15 pairs in 30 random-matrix levels, with a separable coupling

A grain has 30 twofold levels at ε₁, …, ε₃₀ = 0, 1.8, 2.9, 4, 4.4, 5.5, 6.6, 6.8, 7.6, 9.4, 10.3, 10.6, 11.8, 12.3, 13.3, 14.4, 16.3, 17.4, 19, 20.1, 20.7, 21.2, 22.4, 23.1, 24.5, 25.1, 26.1, 27.1, 27.8, 29. With b_i† creating a pair in level i and n_i = b_i†b_i = 0 or 1, H = Σ 2ε_i n_i − Σ G_ij b_i†b_j, where G_ij = 2·ij/900. Bound the lowest energy E of 30 electrons that are all paired (1.6×10⁸ states).

Bounds are rounded outwards (lower ones down, upper ones up). Gaps come from the printed numbers.

The best single filling of 15 levels gives E ≤ 214.6 − 124/45 ≤ 211.845. Second-order perturbation theory lowers that by 0.533²/2.13 + 0.498²/4.07 + 0.567²/5.86 + 0.6²/7.98 + … (225 terms) ≈ 2.455, to 209.390, which the bounds below show to be over E. ⟨H⟩ is linear in the positive matrix P_ij = ⟨b_i†b_j⟩ of trace 15, and a single pair's energies are ≥ −0.01, 3.57, 5.73, 7.84, …, so E ≥ 15·(−0.01) = −0.15. Yang's cap of 15·16/30 = 8 on P's eigenvalues gives E ≥ 8·(−0.01) + 7·3.57 ≥ 24.91.

Projected BCS gives E ≤ 195.324, a gain of 16.521 on the single filling, and gaps are shares of that. Minimizing ⟨H⟩ under more and more conditions that every state obeys (⪰ 0 marks a Gram matrix) gives lower bounds:
(1) P ⪰ 0, ⟨n_i⟩ ≤ 1 and Σ⟨n_i⟩ = 15 (465 moments, 0.4 s): E ≥ 136.553, gap 356%. This optimum has |P(1,2)| = 1.00, above √((1 − ⟨n₁⟩)(1 − ⟨n₂⟩)) = √((1 − 1.00)(1 − 1.00)), which (2) forbids.
(2) Holes, ⟨b_i b_j†⟩ ⪰ 0 (465 moments, 0.5 s): E ≥ 170.910, gap 148%.
(3) Positive density matrices for all 435 sets of two levels (900 moments, 2 s): E ≥ 170.910, no gain to these digits.
(4) ⟨n_i n_j⟩ ⪰ 0 and Σ_j ⟨n_i n_j⟩ = 15⟨n_i⟩ (900 moments, 2 s): E ≥ 194.694, gap 3.8%.
(5) The 60 matrices ⟨m b_i†b_j + (1 − m) b_j b_i†⟩ ⪰ 0, with m = n_k or 1 − n_k and i, j ≠ k (900 moments, 6 s): E ≥ 194.694, no gain to these digits.
At (5), dropping (2) gives 194.691, (3) gives 171.717 and (4) gives 181.943.

Some of the moments at some of these optima (uncertified), beside the trial states':
optimum | (1) | (2) | (4) | projected BCS
⟨n₁⟩ | 1.00 | 1.00 | 1.00 | 1.00
⟨n₁₂⟩ | 0.67 | 0.50 | 0.77 | 0.75
⟨n₁₃⟩ | 0.46 | 0.50 | 0.65 | 0.63
⟨n₁₄⟩ | 0.44 | 0.50 | 0.59 | 0.57
⟨n₁₅⟩ | 0.36 | 0.50 | 0.47 | 0.47
⟨n₁₆⟩ | 0.30 | 0.50 | 0.36 | 0.37
⟨n₁₇⟩ | 0.22 | 0.50 | 0.23 | 0.24
⟨n₁₈⟩ | 0.20 | 0.45 | 0.19 | 0.20
⟨n₁₉⟩ | 0.17 | 0.35 | 0.15 | 0.15
⟨n₃₀⟩ | 0.13 | 0.20 | 0.08 | 0.08
P(15,1) | 0.60 | 0.02 | 0.01 | 0.01
P(15,14) | 0.40 | 0.50 | 0.31 | 0.27
P(15,16) | 0.33 | 0.50 | 0.30 | 0.26
P(15,17) | 0.28 | 0.50 | 0.23 | 0.23
P(15,30) | 0.21 | 0.32 | 0.14 | 0.15
P's top eigenvalue | 15.00 | 9.23 | 3.64 | 3.65

In all, E is 194.694 to 195.324, with the lower bound from step (4), whose own certificate isn't printed. Other sectors are bounded by separate runs of step (5) and of the trial states. A single electron added to level 16 blocks it and brings ε = 14.4, for an energy of 213.100 to 213.824, while 15 pairs have 194.694 to 195.324 and 16 have 220.782 to 221.473. The first minus the mean of the other two, an odd–even difference, is 4.701 to 6.086, so an unpaired electron in this level costs energy.